Exactly solvable pieces for the SU(3) Heisenberg model on a bond-depleted simple cubic lattice, J = (1/3, 1/2, 3/4, 1)

SU(3) spins, each with three colours, sit on an infinite simple cubic lattice with 2/9 of its bonds removed. Its 3D cell has six sites (A1, A2, B1 to B4), and B4(0,0,−1) is B4 shifted by (0,0,−1) cells. Each cell's 14 bonds form four symmetry classes:
class 1, J₁ = 1/3: A1–B2, A1–B4(0,0,−1), A2–B1, A2–B3 (making three-site paths)
class 2, J₂ = 1/2: A1–B2(1,0,0), A1–B4(1,0,−1), A2–B1(−1,0,0), A2–B3(−1,0,0) (making three-site paths)
class 3, J₃ = 3/4: B1–B2(0,−1,0), B3–B4(0,1,0) (making dimers)
class 4, J₄ = 1: A1–B1, A1–B3(0,0,−1), A2–B2, A2–B4 (making three-site paths)
H = Σ J Pᵢⱼ counts each bond once, and Pᵢⱼ swaps two sites' colours. Bound the ground-state energy per site, e.

Decimal bounds are rounded outwards (lower ones down, upper ones up). Gaps and percentages come from the printed numbers.

Let pₖ be the mean of ⟨P⟩ over class k. The classes have 2/3, 2/3, 1/3 and 2/3 bonds per site, so e = (2/9)p₁ + (1/3)p₂ + (1/4)p₃ + (2/3)p₄. An operator inequality on a small piece, averaged over its symmetry copies, constrains p₁, p₂, p₃ and p₄ in any state. Minimizing e under such constraints gives a lower bound. A piece's sites are numbered as listed. The sum C of all swaps within a set equals Σ (column − row) over the boxes of its Young diagram, which has at most three rows, and subsets' diagrams combine by the Littlewood–Richardson rule. Diagrams are given by row lengths, in the order of the C terms.

Single bonds allow −1 ≤ p₁, p₂, p₃, p₄ ≤ 1, so e ≥ −53/36, with the optimum p = (−1, −1, −1, −1).

Stars.
(a) On the three-arm star {A1, B1, B2(1,0,0), B3(0,0,−1)}, P₁₂+P₁₃+P₁₄ = C(1…4) − C(2…4) has minimum −2, at [2,1,1] [2,1] (C = −2, 0), and next −1, at [3,1] [3] (C = 2, 3). Its bonds 1–3 (class 2) and 1–2, 1–4 (class 4) give p₂ + 2p₄ ≥ −2, which the last optimum's −3 violates.
(b) The three-arm star {B1, A1, A2, B2(0,−1,0)} has the levels of (a). Its bonds 1–3 (class 1), 1–4 (class 3) and 1–2 (class 4) give p₁ + p₃ + p₄ ≥ −2, which the last optimum's −3 violates.
(c) The three-arm star {B1, A1, A2(1,0,0), B2(0,−1,0)} has the levels of (a). Its bonds 1–3 (class 2), 1–4 (class 3) and 1–2 (class 4) give p₂ + p₃ + p₄ ≥ −2, which the last optimum's −3 violates.
(d) On the four-arm star {A1, B1, B2, B3(0,0,−1), B4(0,0,−1)}, P₁₂+P₁₃+P₁₄+P₁₅ = C(1…5) − C(2…5) has minimum −2, at [2,2,1] [2,2] (C = −2, 0) and [3,1,1] [3,1] (C = 0, 2), and next −1, at [4,1] [4] (C = 5, 6). Its bonds 1–3, 1–5 (class 1) and 1–2, 1–4 (class 4) give 2p₁ + 2p₄ ≥ −2, which the last optimum's −4 violates.
By (a), (b), (c) and (d), e = (1/9)(p₂ + 2p₄) + (1/36)(p₁ + p₃ + p₄) + (2/9)(p₂ + p₃ + p₄) + (7/72)(2p₁ + 2p₄) ≥ −2/9 − 1/18 − 4/9 − 7/36 = −11/12, now at p = (0, 0, −1, −1).

Complete multipartite pieces.
(e) On the square {A1, A2, B1, B2} (opposite corners first), P₁₃+P₁₄+P₂₃+P₂₄ = C(1…4) − C(3,4) − C(1,2) has minimum −2, at [2,1,1] [2] [1,1] (C = −2, 1, −1) and [2,2] [2] [2] (C = 0, 1, 1), up to swapping like groups of sites, and next 0, for example at [2,1,1] [1,1] [1,1] (C = −2, −1, −1). Its bonds 1–4, 2–3 (class 1) and 1–3, 2–4 (class 4) give 2p₁ + 2p₄ ≥ −2, which the last optimum's −2 just meets.
They gain nothing, as p = (0, 0, −1, −1) still satisfies all 3 inequalities kept for these pieces. The others are 2p₁ + 2p₂ ≥ −2, from equal weights on the square {A1, A1(1,0,0), B2(1,0,0), B4(1,0,−1)} (opposite corners first); and 2p₂ + 2p₄ ≥ −2, from equal weights on the square {A1, A2(1,0,0), B1, B2(1,0,0)} (opposite corners first).

Trial states give upper bounds.
A group of n sites, antisymmetrized in n colours, has P = −1 inside. Between groups of n and m sites with s colours in common, ⟨P⟩ = s/(nm).
Colour {A1, B1} with 1,2, {A2, B2} with 1,3 and {B3, B4(0,1,0)} with 2,3, and repeat in every cell. Then p₁ = 1/4, p₂ = 1/4, p₃ = (−1 + 1/4)/2 = −3/8 and p₄ = (2 × (−1) + 2 × 1/4)/4 = −3/8, so e ≤ −59/288 < −0.2048.
Colour {A1, B1, B3(0,0,−1)} with 1,2,3 and {A2, B2, B4} with 1,2,3, and repeat in every cell. Then p₁ = 1/3, p₂ = 1/3, p₃ = 1/3 and p₄ = −1, so e ≤ −43/108 < −0.3981.
Random colours have e = 53/108, and the second state gains 8/9 on that.

Each row keeps the pieces above it, except in the last column. Gaps run from the exact fractions above to the −43/108 of the second state, relative to that gain.
pieces added | inequalities kept for these pieces (the strongest for each left side) | e ≥ | gap | e ≥ from these and single bonds
single bonds | 8 | −1.4723 | 121% | −1.4723
stars | 23 | −0.9167 | 58% | −0.9167
complete multipartite pieces | 3 | −0.9167 | 58% | −0.9167
The last column also rests on:
  for complete multipartite pieces, e = (1/4)p₃ + (1/9)p₄ + (1/9)(2p₁ + 2p₄) + (1/6)(2p₂ + 2p₄) ≥ −1/4 − 1/9 − 2/9 − 1/3 = −11/12
Of the inequalities kept in all rows together, 19 aren't printed above, as no bound in the table needs them.

So −0.9167 ≤ e ≤ −0.3981. The second state leaves slack 1/3 in (a), 5/3 in (b), 5/3 in (c) and 2/3 in (d). Multiplied by 1/9, 1/36, 2/9 and 7/72, that is 7%, 9%, 71% and 13% of the gap of 14/27. With e ≤ −43/108, single bonds and the lettered inequalities force p₄ ≤ 0.612.

With unweighted pieces alone, the bound depends on the number of colours as follows:
colours | inequalities that decide | e ≥
2 | p₂ + 2p₄ ≥ −1 (three-arm star); p₁ + p₃ + p₄ ≥ −1 (three-arm star); p₂ + p₃ + p₄ ≥ −1 (three-arm star); 2p₁ + 2p₄ ≥ −1 (four-arm star) | −11/24
3 | p₂ + 2p₄ ≥ −2 (three-arm star); p₁ + p₃ + p₄ ≥ −2 (three-arm star); p₂ + p₃ + p₄ ≥ −2 (three-arm star); 2p₁ + 2p₄ ≥ −2 (four-arm star) | −11/12
4 | p₃ ≥ −1 (bond); p₄ ≥ −1 (bond); 2p₂ + 2p₄ ≥ −3 (four-arm star); 2p₁ + 2p₂ + 2p₄ ≥ −3 (six-arm star) | −13/12
5 | p₂ ≥ −1 (bond); p₃ ≥ −1 (bond); p₄ ≥ −1 (bond); 2p₁ + 2p₂ + 2p₄ ≥ −4 (six-arm star) | −5/4
6 | p₂ ≥ −1 (bond); p₃ ≥ −1 (bond); p₄ ≥ −1 (bond); 2p₁ + 2p₂ + 2p₄ ≥ −5 (six-arm star) | −49/36
8 | p₁ ≥ −1 (bond); p₂ ≥ −1 (bond); p₃ ≥ −1 (bond); p₄ ≥ −1 (bond) | −53/36